A Delsarte–Yudin test of the axes through an eigenspace embedding of the M23 graph as a ground state of exp(−2r)/r on ℝP²¹

N = 253 undirected axes in ℝ²² act as classical particles. Two at an angle θ have the distance r = sin θ. The energy E sums exp(−2r)/r over all 31878 pairs, and E₀ is its minimum. The candidate is the axes through the vertices of the M23 graph, which is distance-regular with intersection array {112, 75; 1, 60}, projected on the eigenspace −26 of its adjacency matrix and normalized.

Bounds are rounded outwards (lower ones down, upper ones up). Unlike other decimals, differences from a bound (also as percentages) use its printed value.

A vertex has 112, 140 others at graph distances 1, 2. The eigenvalue equation for the inner products t_i at distance i reads 112t₁ = −26, 1 + 36t₁ + 75t₂ = −26t₁, so they are −13/56, 5/28. Their squares sum to 23/2 over all vertices, which confirms the dimension 253/(23/2) = 22. For axes these inner products are squared.

Write exp(−2r)/r as f(t), with t = cos²θ. The zonal polynomials of ℝP²¹ are P₁ = (22t − 1)/21, P₂ = (208t² − 48t + 1)/161, P₃ = (1456t³ − 728t² + 78t − 1)/805, … Decimals are calculated from unrounded values, and then rounded.
t | partners n | f | P₁ | P₂ | P₃
25/784 | 140 | 0.14203947 | −39/2744 | −533/268912 | 0.00098659
169/3136 | 112 | 0.14694969 | 97/10976 | −0.0061035 | 0.0016361
So E/N = ½ Σ n f = 18.171946. The candidate's structure factors S_k = 1 + Σ n P_k are S₁ = 0, S₂ = 1495/38416, S₃ = 1.3214, so it's a 1-design. Any configuration's S_k are sums of squares, and for h = Σ c_k P_k,
2E/N = 253c₀ − h(1) + Σ n (f − h) + Σ_(k≥1) c_k S_k.
A bound needs h ≤ f and c₁, c₂, … ≥ 0.

Interpolating f at its own 25/784, 25/784, 169/3136, 169/3136 gives Newton coefficients 0.14203947, 0.21771876, 0.24755526, 0.25686389, and h = 0.14608073 + 0.25687364 P₁ + 0.26763394 P₂ + 0.14201609 P₃. It proves E₀/N ≥ 18.07291, and misses the candidate by (c₂S₂ + c₃S₃)/2 ≈ 0.0990.

With S₁ = 0 the 252 partners have the mean t = 1/24, so Jensen's inequality suggests a tangent there. At t = 1/24, f = 0.1441919 and f′ = 0.22252372, so the tangent is h = 0.14503479 + 0.212409 P₁. The slack f − h = (t − 1/24)² f⁽²⁾(ξ)/2 is nonnegative, like every derivative of f. Hence E₀/N ≥ (253c₀ − h(1))/2 ≈ (253 × 0.14503479 − 0.3574438)/2, and
18.16817 ≤ E₀/N ≤ 18.17195.

These bounds differ by 0.00378, which is 1.6% of the 0.241 saved over random positions. Of the slack, 43.9% comes from t = 25/784 and 56.1% from t = 169/3136.